How a potential on N8 polarizes the rest of isocytosine

Isocytosine, C₄H₅N₃O, has the SMILES Nc1nccc(=O)[nH]1, whose order numbers its heavy atoms. It is held planar, with these (y, z) in Å: N1 (−0.98, 2.07), C2 (−0.28, 0.91), N3 (1.04, 0.95), C4 (1.67, −0.25), C5 (1.06, −1.48), C6 (−0.38, −1.56), O7 (−1.10, −2.55), N8 (−0.98, −0.27), H on N1 (−1.99, 2.11), H on N1 (−0.46, 2.93). The other hydrogens lie on the outer bisectors, with C–H = 1.09 Å and N–H = 1.01 Å. Ĥ is the Coulomb Hamiltonian of 10 π electrons (48 more are frozen) in 8 orbitals: π₁² π₂² π₃² π₄² π₅² of Hartree–Fock (RHF) in cc-pVDZ, and the 3 virtual π combinations closest to the STO-3G space. Its rounded integrals define a finite-basis problem, not the continuum one. Energies are in Eh, with totals counted from E(RHF) = −392.650 Eh. The Fock levels are π₁ −0.635 (30% on N8), π₂ −0.538 (30% on O7), π₃ −0.460 (31% on N3), π₄ −0.431 (46% on N8), π₅ −0.316 (41% on C5), π₆ 0.199 (36% on C4), π₇ 0.255 (30% on C2) and π₈ 0.425. Percentages are uncertified weights of orbitals on atoms and, below, of vectors in excitations i → a of the RHF determinant (only the largest are listed).

ψ is the lowest of 1176 ¹A′ states (in Cs), with energy E₀. Let O_b be the number of π electrons on atom b, in Löwdin-orthogonalized projections of the valence STO-3G functions. Adding −εO_a to Ĥ, where a is N8, changes ⟨O_b⟩ by εR_b to first order. Bound R_b, first when b is C5. Bounds are rounded outwards. Widths are taken from the printed bounds; other table entries, intermediate steps and diagnostics use unrounded values.

As an exception, the self-response's ratio to the uncoupled one comes from the printed numbers. Its range is rounded outwards.

R_b = 2⟨f|K⁻¹|g⟩, where K = Ĥ − E₀, and f and g are the parts of O_aψ and O_bψ orthogonal to ψ. An untimed diagonalization, then verified, supplies ψ and the gap in K ⪰ Δ for each symmetry in which f has a part:
symmetry | states | lowest state | Δ | f consists of | ‖f‖ | ‖g‖ | ⟨f, g⟩
¹A′ | 1175 | 74% π₅ → π₆ | 0.260 | 31% π₄ → π₆ and 20% π₁ → π₆ | 0.5015 | 0.6048 | −0.0008

For any x and y, with residuals r = f − Kx and s = g − Ky, J = ⟨f, y⟩ + ⟨x, s⟩ is off by ⟨r|K⁻¹|s⟩. As ‖2K⁻¹ − 1/Δ‖ ≤ 1/Δ, R_b lies in 2J + (⟨r, s⟩ ± ‖r‖‖s‖)/Δ (Barnsley–Robinson). With x = y = 0 this is (−0.0007674 ± 0.5015×0.6048)/0.260 ≈ [−1.17, 1.17]. Taking x = f/ω, with f's mean excitation energy ω = 0.510, and y likewise, gives −0.0079 + (0.0009222 ± 0.1556×0.1708)/0.260 ≈ [−0.11, 0.10]. Later rows make J stationary in larger spaces: the span of O_cψ over all atoms c, or excitations of the determinant. Widths are relative to the uncertified R_b = −0.0259.
x and y | dimension | ms | 2J | centre shift | ± | R_b | relative width | R_a
x = y = 0 | 0 | 5 | 0 | −0.003 | 1.167 | [−1.17, 1.17] | 9030% | [0.00, 1.94]
x ∝ f, y ∝ g | 1 | 7 | −0.008 | 0.004 | 0.102 | [−0.11, 0.10] | 811% | [0.98, 1.18]
span of all O_cψ | 7 | 7 | −0.014 | 0.002 | 0.09 | [−0.11, 0.08] | 734% | [1.00, 1.17]
singles | 15 | 15 | −0.005 | −0.021 | 0.575 | [−0.61, 0.55] | 4480% | [0.79, 1.89]
up to doubles | 135 | 15 | −0.019 | −0.015 | 0.385 | [−0.42, 0.36] | 3010% | [0.94, 1.62]
up to triples | 465 | 20 | −0.0246 | −0.0045 | 0.0455 | [−0.075, 0.017] | 355% | [1.06, 1.17]
up to quadruples | 900 | 43 | −0.0259 | −4×10⁻⁵ | 0.0099 | [−0.036, −0.016] | 77% | [1.073, 1.094]
up to quintuples | 1125 | 56 | −0.025901 | −0.000066 | 0.000441 | [−0.02641, −0.02552] | 3.4% | [1.0753, 1.0768]

The 7 vectors made from the correlated ψ give an interval 4.1 times narrower than the 135 excitations of the determinant.

For all atoms, beside the uncertified sum over uncoupled RHF orbitals:
b | bonds from N8 | ⟨f, g⟩ | uncoupled | x ∝ f, y ∝ g | span of all O_cψ | up to quintuples | first of all the trial spaces to fix the sign
N8 | 0 | 0.2515 | 0.704 | [0.98, 1.18] | [1.00, 1.17] | [1.0753, 1.0768] | x ∝ f, y ∝ g
C2 | 1 | −0.1090 | −0.260 | [−0.47, −0.28] | [−0.45, −0.28] | [−0.3580, −0.3565] | x ∝ f, y ∝ g
C6 | 1 | −0.0831 | −0.151 | [−0.41, −0.22] | [−0.40, −0.22] | [−0.3072, −0.3058] | x ∝ f, y ∝ g
N1 | 2 | −0.0168 | −0.073 | [−0.18, −0.04] | [−0.153, −0.071] | [−0.1102, −0.1089] | x ∝ f, y ∝ g
N3 | 2 | −0.0057 | −0.048 | [−0.09, 0.11] | [−0.08, 0.10] | [0.0030, 0.0045] | up to quintuples
C5 | 2 | −0.0008 | 0.001 | [−0.11, 0.10] | [−0.11, 0.08] | [−0.02641, −0.02552] | up to quadruples
O7 | 2 | −0.0276 | −0.109 | [−0.30, −0.09] | [−0.29, −0.13] | [−0.2146, −0.2126] | x ∝ f, y ∝ g
C4 | 3 | −0.0085 | −0.063 | [−0.17, 0.01] | [−0.16, 0.01] | [−0.06735, −0.06659] | up to triples

Alternation of the sign with the number of bonds provably fails at N1, C5 and O7. The uncoupled estimate has the wrong sign at N3. By the best bounds on R_a, the self-response is 1.52 to 1.53 times the uncoupled one.